Completing the square for a cubic potential in two dimensions

(a) A particle in two dimensions has H = −∇² + V with V = 4r³ (ħ²/2m = 1). E₀ is its lowest energy. Bound E₀ from below by factorizing H, and from above by a trial state.
(b) E₀ is its lowest energy with angular momentum ℓ = 2. The rest is as in (a).
(c) E₀ is its lowest energy with angular momentum ℓ = 3. The rest is as in (a).

Bounds are rounded outwards (lower ones down, upper ones up). Gaps, and the percentages by which bounds miss, come from the rounded numbers as printed.

(a) The ground state has no node, so work among radial states. Here ∇²ψ = ψ″ + ψ′/r, with weight r.

For real W(r), integrating ‖ψ′ + Wψ‖² by parts gives H = A†A + U, with A = d/dr + W and U = V + div W − W², where div W = W′ + W/r (it is enough to treat ψ that vanish near r = 0). As A†A ≥ 0, E₀ ≥ inf U, and a number lies under U if the difference can be written with no negative term.

With W = ar, U = 4r³ − a²r² + 2a, and inf U is largest near a = 2.05. For W = 2r,
  div W = 4 and W² = 4r²
  U = 4r³ − 4r² + 4
  U − 92/27 = 4r³ − 4r² + 16/27 = (r − 2/3)²(4r + 4/3) ≥ 0
so E₀ ≥ 92/27 > 3.407.

Upper bound. The mean energy of any trial state is at least E₀. The state ψ = e^(−a²r²/2) has ⟨rⁿ⁺²⟩/⟨rⁿ⟩ = (n + 2)/(2a²) and ⟨r⟩ = √π/(2a), and kinetic energy a². So ⟨H⟩ = a² + 3√π/a³, which has a minimum near a = 1.51, and a = 3/2 gives E₀ ≤ 9/4 + 8√π/9 < 3.826.

So 3.407 ≤ E₀ ≤ 3.826, a gap of 11% of the zero-point energy. Numerically (uncertified) E₀ ≈ 3.8086. On the same scale the lower bound misses it by 11%, and the upper by 0.46%. In the numerical state, ⟨A†A⟩ makes up 12% of E₀ − 92/27 and ⟨U − 92/27⟩ the other 88%.

(b) Writing ψ = r²e^(2iθ)f(r) makes f a radial function in 6 dimensions, with ∇²f = f″ + 5f′/r and weight r⁵.

For real W(r), integrating ‖f′ + Wf‖² by parts gives H = A†A + U, with A = d/dr + W and U = V + div W − W², where div W = W′ + 5W/r (it is enough to treat f that vanish near r = 0).

With W = ar, U = 4r³ − a²r² + 6a, and inf U is largest near a = 2.55. For W = 5r/2,
  div W = 15 and W² = 25r²/4
  U = 4r³ − 25r²/4 + 15
  U − 38/3 = 4r³ − 25r²/4 + 7/3 = (r − 1)²(4r + 1) + (3/4)(r − 4/3)² ≥ 0
so E₀ ≥ 38/3 > 12.666.

With W = kr + b + a/r, U = 4r³ − k²r² − 2bkr − 2ak − b² + 6k + (5b − 2ab)/r + (4a − a²)/r², and inf U is largest near a = 0.469, b = −1.38 and k = 3.47. For W = 17r/5 − 13/10 + 9/(20r),
  div W = 102/5 − 13/(2r) + 9/(5r²) and W² = 289r²/25 − 221r/25 + 19/4 − 117/(100r) + 81/(400r²)
  U = 4r³ − 289r²/25 + 221r/25 + 313/20 − 533/(100r) + 639/(400r²)
  r²(U − 527/40) = 4r⁵ − 289r⁴/25 + 221r³/25 + 99r²/40 − 533r/100 + 639/400 = (r − 2/3)²[(r − 9/8)²(4r + 1589/600) + (1/8)(r − 11/8)² + 41/43200] + 53r/8100 + 229/97200 ≥ 0
so E₀ ≥ 527/40 = 13.175.

Upper bound. The state f = e^(−a²r²/2) has ⟨rⁿ⁺²⟩/⟨rⁿ⟩ = (n + 6)/(2a²) and ⟨r⟩ = 15√π/(16a), and kinetic energy 3a². So ⟨H⟩ = 3a² + 105√π/(8a³), which has a minimum near a = 1.63, and a = 13/8 gives E₀ ≤ 507/64 + 6720√π/2197 < 13.344.

So 13.175 ≤ E₀ ≤ 13.344, a gap of 1.3% of the height above the bottom of the well. Numerically (uncertified) E₀ ≈ 13.3144. On the same scale the lower bounds 12.666 and 13.175 miss it by 4.9% and 1.0%, and the upper by 0.22%. In the numerical state, and for the last W, ⟨A†A⟩ makes up 5% of E₀ − 527/40 and ⟨U − 527/40⟩ the other 95%.

(c) Writing ψ = r³e^(3iθ)f(r) makes f a radial function in 8 dimensions, with ∇²f = f″ + 7f′/r and weight r⁷.

For real W(r), integrating ‖f′ + Wf‖² by parts gives H = A†A + U, with A = d/dr + W and U = V + div W − W², where div W = W′ + 7W/r (it is enough to treat f that vanish near r = 0).

With W = ar, U = 4r³ − a²r² + 8a, and inf U is largest near a = 2.70. For W = 8r/3,
  div W = 64/3 and W² = 64r²/9
  U = 4r³ − 64r²/9 + 64/3
  U − 18 = 4r³ − 64r²/9 + 10/3 = (r − 6/5)²(4r + 16/45) + (32/15)(r − 23/20)² ≥ 0
so E₀ ≥ 18.

With W = kr + b + a/r, U = 4r³ − k²r² − 2bkr − 2ak − b² + 8k + (7b − 2ab)/r + (6a − a²)/r², and inf U is largest near a = 0.723, b = −1.85 and k = 3.78. For W = 15r/4 − 73/40 + 29/(40r),
  div W = 30 − 511/(40r) + 87/(20r²) and W² = 225r²/16 − 219r/16 + 14029/1600 − 2117/(800r) + 841/(1600r²)
  U = 4r³ − 225r²/16 + 219r/16 + 33971/1600 − 8103/(800r) + 6119/(1600r²)
  r²(U − 1851/100) = 4r⁵ − 225r⁴/16 + 219r³/16 + 871r²/320 − 8103r/800 + 6119/1600 = (r − 4/3)²[4r(r − 3/4)² + (125/48)(r − 227/250)² + 41/54000] + 397r/64800 + 2357/388800 ≥ 0
so E₀ ≥ 1851/100 = 18.51.

Upper bound. The state f = e^(−a²r²/2) has ⟨rⁿ⁺²⟩/⟨rⁿ⟩ = (n + 8)/(2a²) and ⟨r⟩ = 35√π/(32a), and kinetic energy 4a². So ⟨H⟩ = 4a² + 315√π/(16a³), which has a minimum near a = 1.67, and a = 5/3 gives E₀ ≤ 100/9 + 1701√π/400 < 18.649.

So 18.510 ≤ E₀ ≤ 18.649, a gap of 0.75% of the height above the bottom of the well. Numerically (uncertified) E₀ ≈ 18.6167. On the same scale the lower bounds 18.000 and 18.510 miss it by 3.3% and 0.57%, and the upper by 0.17%. In the numerical state, and for the last W, ⟨A†A⟩ makes up 4% of E₀ − 1851/100 and ⟨U − 1851/100⟩ the other 96%.